A screened interlayer exciton in a magnetic field

For layers 3 apart with screening length r₀ = 1, the attraction is modelled as v = ∫₀^∞ e^(−t) dt/√(r² + 9 + t²). In excitonic units the relative motion in the continuum plane has H = −½∇² + V, with V = −v + 0.00125r² for equal masses and zero pseudomomentum in a field B = 0.1. Enclose E, the lowest level with angular momentum m = 3.

Bounds are rounded outwards (lower ones down, upper ones up), and coefficients so as to lower each tangent and raise the parabola. Gaps and percentages come from the printed numbers.

On radial functions, with measure r dr, H = −½(d²/dr² + (1/r)d/dr) + 4.5/r² + V. Near 0, v ≈ 0.3102, and far out v ≈ 1/r − 5.5/r³. Since V ≥ −1/r, the Coulomb level with no nodes, n = 7/2, gives E ≥ −1²/(2·3.5²) = −2/49. V is convex in 1/r, so it lies above its tangent at r = 7.4, 0.1851 − 1.778/r. Hence E ≥ 0.1851 − 1.778²/(2·3.5²) ≥ 0.056. V is concave in r², so it lies below the parabola −0.1683 + 0.002076r² that touches at r = 7.8. Its frequency is ω = √0.004152, so E ≤ −0.1683 + 4ω ≤ 0.0895.

The positive function ψ = r³ (r + 29)^(60.9) exp(−2.159r) has
  Hψ/ψ = V − 2.3306405 + 0.2065/r + 138.8331/(r + 29) − 1823.955/(r + 29)².
Interval arithmetic shows that this exceeds 0.079 everywhere, so by Barta's theorem E does too.
Some values, each from the unrounded v:
r | r·v | V | tangent | parabola | Hψ/ψ
0.2 | 0.0619 | −0.309 | −8.70 | −0.168 | 1.01
0.8 | 0.241 | −0.300 | −2.04 | −0.167 | 0.232
2 | 0.525 | −0.258 | −0.704 | −0.160 | 0.0955
4 | 0.775 | −0.174 | −0.259 | −0.135 | 0.0795
6 | 0.877 | −0.101 | −0.111 | −0.0936 | 0.0803
8 | 0.925 | −0.0356 | −0.0372 | −0.0354 | 0.0795
10 | 0.950 | 0.0300 | 0.00730 | 0.0393 | 0.0807
20 | 0.987 | 0.451 | 0.0962 | 0.662 | 0.204
40 | 0.997 | 1.98 | 0.141 | 3.15 | 1.28

Temple's E ≥ ⟨H⟩ − variance/(ρ − ⟨H⟩) needs a floor ρ under all but one level of m = 3. The tangent at r = 8.6, with n = 9/2, gives 0.2635 − 2.406²/(2·4.5²) ≥ 0.1205. Counting nodes in a staircase below V gives ρ = 0.187. The trial φ = r³ (1 + 0.62r)exp(−0.62r) has Hφ = r³ (1.5376 − 0.119164r)exp(−0.62r) + Vφ, so ⟨H⟩ ≈ 0.1281 − 0.1267 + 0.0835 = 0.0849, the first term being kinetic, with variance 0.00113. Subtracting 0.00113/0.102 gives E ≥ 0.073.

Lehmann's and Ritz's bounds from r³ (1 + αr)exp(−αr), with a geometric sequence of α chosen afresh in each row. The moments (uncertified) are Ritz's, and the variance is that of the mixture with the highest Temple bound. Gaps are relative to the last ⟨v⟩.
functions | first α | ratio | ⟨r⟩ | ⟨v⟩ | variance | lower | upper | gap/⟨v⟩ | seconds, given the α
1 | 0.62 | – | 7.77 | 0.127 | 0.0011 | 0.073 | 0.085 | 0.095 | 0.007
2 | 0.75 | 1.2 | 7.50 | 0.128 | 4.7e-4 | 0.0781 | 0.0818 | 0.029 | 0.008
3 | 0.54 | 1.2 | 7.65 | 0.126 | 1.4e-4 | 0.0798 | 0.0810 | 0.0095 | 0.005
5 | 0.6 | 1.2 | 7.64 | 0.126 | 4.4e-5 | 0.08047 | 0.08066 | 0.0015 | 0.01
8 | 0.4 | 1.2 | 7.63 | 0.126 | 6.7e-6 | 0.080577 | 0.080599 | 1.7e-4 | 0.02
12 | 0.3 | 1.2 | 7.63 | 0.126 | 1.1e-7 | 0.08059383 | 0.08059477 | 7.5e-6 | 0.02
17 | 0.2 | 1.2 | 7.63 | 0.126 | 4.4e-8 | 0.08059435 | 0.08059473 | 3.0e-6 | 0.03

So 0.08059435 ≤ E ≤ 0.08059473. Half of the variance comes from r < 7.4 with one function, and from r < 20 with 17. Relative to ⟨v⟩, the earlier lower bounds fall short of the best upper one by 96.4% (Coulomb), 20% (tangent) and 1.3% (Barta).

Varying B:
B | tangent | parabola | lower | upper
0.035 | −0.0188 | −0.0027 | −0.01104 | −0.01103
0.07 | 0.0189 | 0.0442 | 0.03536 | 0.03537
0.1 | 0.056 | 0.0895 | 0.08059 | 0.08060
0.14 | 0.1106 | 0.1539 | 0.14512 | 0.14514
0.28 | 0.3189 | 0.3977 | 0.38963 | 0.38965